Local energies for hard-core bosons on a graph of seven sites and seven bonds

The bonds ⟨ij⟩ are 1–2, 1–3, 2–4, 3–5, 4–6, 5–6, 5–7. N bosons, at most one to a site, have H = Σ [V nᵢnⱼ − t(bᵢ†bⱼ + bⱼ†bᵢ)]. Enclose the lowest eigenvalue E₀ for
  (a) N = 5; t = 2; V = 1
  (b) N = 5; t = 2; V = 3

Bounds are rounded outwards (lower ones down, upper ones up). Percentages come from the rounded numbers as printed.

(a) No off-diagonal element is positive, so by Perron–Frobenius some ground state is nonnegative and has every symmetry. Up to the site permutation (1 4)(3 6), the amplitudes (with their weights) are ψ₁ on 1111100 (2), ψ₂ on 1111010 (1), ψ₃ on 1111001 (2), ψ₄ on 1110110 (2), ψ₅ on 1110101 (2), ψ₆ on 1110011 (2), ψ₇ on 1101101 (1), ψ₈ on 1100111 (2), ψ₉ on 1011110 (1), ψ₁₀ on 1011101 (2), ψ₁₁ on 1011011 (1), ψ₁₂ on 1010111 (2), ψ₁₃ on 0110111 (1). The weight w counts the configurations that share an amplitude. H is symmetric for the squared norm Σ wψ², and ⟨H⟩ = Σ wψ(Hψ)/Σ wψ². On the amplitudes, H acts as
  (Hψ)₁ = 4ψ₁ − 2ψ₂ − 2ψ₃ − 2ψ₄
  (Hψ)₂ = −4ψ₁ + 4ψ₂
  (Hψ)₃ = −2ψ₁ + 3ψ₃ − 2ψ₆ − 2ψ₇
  (Hψ)₄ = −2ψ₁ + 4ψ₄ − 2ψ₆ − 2ψ₉
  (Hψ)₅ = 4ψ₅ − 2ψ₆ − 2ψ₁₀
  (Hψ)₆ = −2ψ₃ − 2ψ₄ − 2ψ₅ + 2ψ₆ − 2ψ₈ − 2ψ₁₁
  (Hψ)₇ = −4ψ₃ + 3ψ₇ − 4ψ₈
  (Hψ)₈ = −2ψ₆ − 2ψ₇ + 3ψ₈ − 2ψ₁₀ − 2ψ₁₃
  (Hψ)₉ = −4ψ₄ + 4ψ₉ − 2ψ₁₁
  (Hψ)₁₀ = −2ψ₅ − 2ψ₈ + 3ψ₁₀ − 2ψ₁₁ − 2ψ₁₂
  (Hψ)₁₁ = −4ψ₆ − 2ψ₉ − 4ψ₁₀ + 2ψ₁₁
  (Hψ)₁₂ = −2ψ₁₀ + 4ψ₁₂ − 2ψ₁₃
  (Hψ)₁₃ = −4ψ₈ − 4ψ₁₂ + 3ψ₁₃
The row sums are −2, 0, −3, −2, 0, −8, −5, −5, −2, −5, −8, 0, −5, so E₀ ≥ −8 (Gershgorin).

For any positive ψ, the lowest level is a weighted average of the entry-by-entry ratios Hψ/ψ, as the overlap of ψ with that nonnegative ground state shows. So the least ratio is a lower bound (Barta), while ⟨H⟩ is an upper bound. ψ = (2, 1, 3, 3, 2, 5, 4, 4, 3, 4, 6, 2, 3) gives Hψ = (−6, −4, −13, −8, −10, −26, −16, −20, −12, −16, −30, −6, −15), with ratios of about −3, −4, −4.33, −2.67, −5, −5.2, −4, −5, −4, −4, −5, −3, −5. The least gives E₀ ≥ −26/5 = −5.2, and ⟨H⟩ = (−24 − 4 − 78 − 48 − 40 − 260 − 64 − 160 − 36 − 128 − 180 − 24 − 45)/(8 + 1 + 18 + 18 + 8 + 50 + 16 + 32 + 9 + 32 + 36 + 8 + 9) = −1091/245 ≤ −4.4530.

ψ = (4, 2, 8, 6, 6, 15, 11, 12, 7, 11, 18, 5, 9) gives Hψ = (−16, −8, −36, −28, −28, −70, −47, −56, −32, −49, −82, −20, −41), with ratios of about −4, −4, −4.5, −4.67, −4.67, −4.67, −4.27, −4.67, −4.57, −4.45, −4.56, −4, −4.56. The least gives E₀ ≥ −14/3 ≥ −4.6667, and ⟨H⟩ = (−128 − 16 − 576 − 336 − 336 − 2100 − 517 − 1344 − 224 − 1078 − 1476 − 200 − 369)/(32 + 4 + 128 + 72 + 72 + 450 + 121 + 288 + 49 + 242 + 324 + 50 + 81) = −8700/1913 ≤ −4.5478.

Hence −4.6667 ≤ E₀ ≤ −4.5478, a gap of 1.8% of the trial energy's depth below the best unsymmetrized configuration (at 2). Numerically (uncertified) E₀ ≈ −4.5518, so the lower bound has 97% of the slack.

(b) Now
  (Hψ)₁ = 12ψ₁ − 2ψ₂ − 2ψ₃ − 2ψ₄
  (Hψ)₂ = −4ψ₁ + 12ψ₂
  (Hψ)₃ = −2ψ₁ + 9ψ₃ − 2ψ₆ − 2ψ₇
  (Hψ)₄ = −2ψ₁ + 12ψ₄ − 2ψ₆ − 2ψ₉
  (Hψ)₅ = 12ψ₅ − 2ψ₆ − 2ψ₁₀
  (Hψ)₆ = −2ψ₃ − 2ψ₄ − 2ψ₅ + 6ψ₆ − 2ψ₈ − 2ψ₁₁
  (Hψ)₇ = −4ψ₃ + 9ψ₇ − 4ψ₈
  (Hψ)₈ = −2ψ₆ − 2ψ₇ + 9ψ₈ − 2ψ₁₀ − 2ψ₁₃
  (Hψ)₉ = −4ψ₄ + 12ψ₉ − 2ψ₁₁
  (Hψ)₁₀ = −2ψ₅ − 2ψ₈ + 9ψ₁₀ − 2ψ₁₁ − 2ψ₁₂
  (Hψ)₁₁ = −4ψ₆ − 2ψ₉ − 4ψ₁₀ + 6ψ₁₁
  (Hψ)₁₂ = −2ψ₁₀ + 12ψ₁₂ − 2ψ₁₃
  (Hψ)₁₃ = −4ψ₈ − 4ψ₁₂ + 9ψ₁₃
The row sums are 6, 8, 3, 6, 8, −4, 1, 1, 6, 1, −4, 8, 1, so E₀ ≥ −4.

ψ = (1, 1, 2, 2, 2, 5, 3, 3, 2, 3, 6, 1, 2) gives Hψ = (2, 8, 0, 8, 8, 0, 7, 1, 4, 3, 0, 2, 2), with ratios of about 2, 8, 0, 4, 4, 0, 2.33, 0.33, 2, 1, 0, 2, 1. The least gives E₀ ≥ 0, and ⟨H⟩ = (4 + 8 + 32 + 32 + 21 + 6 + 8 + 18 + 4 + 4)/(2 + 1 + 8 + 8 + 8 + 50 + 9 + 18 + 4 + 18 + 36 + 2 + 4) = 137/168 ≤ 0.8155.

ψ = (2, 1, 6, 4, 5, 16, 7, 9, 5, 9, 20, 3, 6) gives Hψ = (2, 4, 4, 2, 10, 8, 3, 5, 4, 7, 10, 6, 6), with ratios of about 1, 4, 0.67, 0.5, 2, 0.5, 0.43, 0.56, 0.8, 0.78, 0.5, 2, 1. The least gives E₀ ≥ 3/7 ≥ 0.4285, and ⟨H⟩ = (8 + 4 + 48 + 16 + 100 + 256 + 21 + 90 + 20 + 126 + 200 + 36 + 36)/(8 + 1 + 72 + 32 + 50 + 512 + 49 + 162 + 25 + 162 + 400 + 18 + 36) = 961/1527 ≤ 0.6294.

Hence 0.4285 ≤ E₀ ≤ 0.6294, a gap of 3.7% of the trial energy's depth below the best unsymmetrized configuration (at 6). Numerically E₀ ≈ 0.6171, so the lower bound has 94% of the slack.